The hyperfine ground state of an organic radical with 13 nuclei

A spin 1/2, S₁, has H = Σ A S₁·I (model values, MHz) with 4 × ¹H (I = 1/2, A = 60), 1 × ¹⁴N (I = 1, A = 24), 2 × ²H (I = 1, A = 8), 2 × ¹⁹F (I = 1/2, A = 2), 3 × ²H (I = 1, A = −6) and 1 × ¹³C (I = 1/2, A = −20). Bound the lowest energy E₀.

Bounds are rounded outwards (lower ones down, upper ones up), term by term in the sums for δ. Errors come from the printed bounds.

E₀ is at least the sum of the minima of H's parts, and for spins a ≤ b a dot product lies between −a(b+1) and ab. Nucleus by nucleus, E₀ ≥ −4×60×(1/2)×(1/2 + 1) − 24×(1/2)×(1 + 1) − 2×8×(1/2)×(1 + 1) − 2×2×(1/2)×(1/2 + 1) − 3×6×(1/2)×1 − 20×(1/2)×(1/2) = −237.

Call the groups' total spins S₂ to S₇. A star of bonds has no sign problem, so by Perron–Frobenius the ground state has each at its largest size, K = 4×1/2 = 2 for S₂, 1 for S₃, 2×1 = 2 for S₄, 2×1/2 = 1 for S₅, 3×1 = 3 for S₆ and 1/2 for S₇. Lieb–Mattis gives its total spin, S = |2 + 1 + 2 + 1 − 3 − 1/2 − 1/2| = 2. The collinear state gives E₀ ≤ −(1/2)×(60×2 + 24×1 + 8×2 + 2×1 + 6×3 + 20×1/2) = −95, and group by group E₀ ≥ −60×(1/2)×(2 + 1) − 24×(1/2)×(1 + 1) − 8×(1/2)×(2 + 1) − 2×(1/2)×(1 + 1) − 6×(1/2)×3 − 20×(1/2)×(1/2) = −142.

Slice the couplings into nested layers, each with one coupling to a sum of spins S(…):
  36 S₁·S₂ ≥ −36×(1/2)×(2 + 1) = −54
  16 S₁·S(2,3) ≥ −16×(1/2)×(3 + 1) = −32
  6 S₁·S(2,3,4) ≥ −6×(1/2)×(5 + 1) = −18
  2 S₁·S(2,3,4,5) ≥ −2×(1/2)×(6 + 1) = −7
  −6 S₁·S₆ ≥ −6×(1/2)×3 = −9
  −20 S₁·S₇ ≥ −20×(1/2)×(1/2) = −5
So E₀ ≥ −125.

The negative couplings give at least −14, and the positive ones can be treated better. For spin 1/2 and A > 0 the ground state has every group up and the central spin down, mixed with single flip-flops. Its energy is −ΣAK/2 − δ, where the secular equation reads δ = Σ A²K/(2ΣAK + 2δ − A). Here 2ΣAK = 324 and A²K = 60²×2 = 7200, 24²×1 = 576, 8²×2 = 128, 2²×1 = 4. The right side falls with δ, so upper and lower bounds alternate, starting from half the largest A:
  δ ≤ 30 gives δ ≥ 7200/324 + 576/360 + 128/376 + 4/382 ≥ 22.22 + 1.6 + 0.34 + 0.01 = 24.17
  δ ≥ 24.17 gives δ ≤ 7200/312.34 + 576/348.34 + 128/364.34 + 4/370.34 ≤ 23.06 + 1.66 + 0.36 + 0.02 = 25.1
  δ ≤ 25.1 gives δ ≥ 7200/314.2 + 576/350.2 + 128/366.2 + 4/372.2 ≥ 22.915 + 1.644 + 0.349 + 0.01 = 24.918
  δ ≥ 24.918 gives δ ≤ 7200/313.836 + 576/349.836 + 128/365.836 + 4/371.836 ≤ 22.942 + 1.647 + 0.35 + 0.011 = 24.95
So E₀ ≥ −14 − (324/4 + 24.95) = −119.95.

From above, couple spins of sizes a and b to c (a ⊗ b → c), step by step. In a coupled state Sᵢ acts as gᵢS(X) (projection theorem), with g = 1 at first. Joining X to Y adds the energy G times the product S(X)·S(Y), where G = Σ A gᵢgⱼ over the bonds between them:
  Align S(2,3) to 3: g = 1/3 for spin 1 and 2/3 for spin 2.
  Align S(6,7) to 7/2: g = 1/7 for spin 1/2 and 6/7 for spin 3.
  S₁ with S(2,3), 1/2 ⊗ 3 → 5/2: product (8.75 − 0.75 − 12)/2 = −2, G = 60×(2/3) + 24×(1/3) = 48, energy −96; g scales by (0.75 − 2)/8.75 = −1/7 and 8/7.
  S(1,2,3) with S₄, 5/2 ⊗ 2 → 9/2: product (24.75 − 8.75 − 6)/2 = 5, G = 8×(−1/7) = −8/7, energy −40/7; g scales by (8.75 + 5)/24.75 = 5/9 and 4/9.
  S(1,2,3,4) with S(6,7), 9/2 ⊗ 7/2 → 1: product (2 − 24.75 − 15.75)/2 = −19.25, G = −6×(−5/63)×(6/7) − 20×(−5/63)×(1/7) = 40/63, energy −110/9; g scales by (24.75 − 19.25)/2 = 11/4 and −7/4.
  S(1,2,3,4,6,7) with S₅, 1 ⊗ 1 → 2: product (6 − 2 − 2)/2 = 1, G = 2×(−55/252) = −55/126, energy −55/126.
So E₀ ≤ −96 − 40/7 − 110/9 − 55/126 < −114.37, with S = 2.

Diagonalizing 646 states certifies −118.62 ≤ E₀ ≤ −118.61 MHz. Measured from the upper end, and relative to the 23.61 that it gains below the collinear state, the errors are 501% for nuclei, 99.1% for groups, 27% for layers, 5.7% for δ and 18% for the coupled state. At total Sᶻ = 2, ⟨Sᶻ⟩ ≈ −0.265 for S₁, 1.289 for S₂, 0.701 for S₃, 1.554 for S₄, 0.925 for S₅, −1.904 for S₆ and −0.301 for S₇, which add up to it apart from rounding.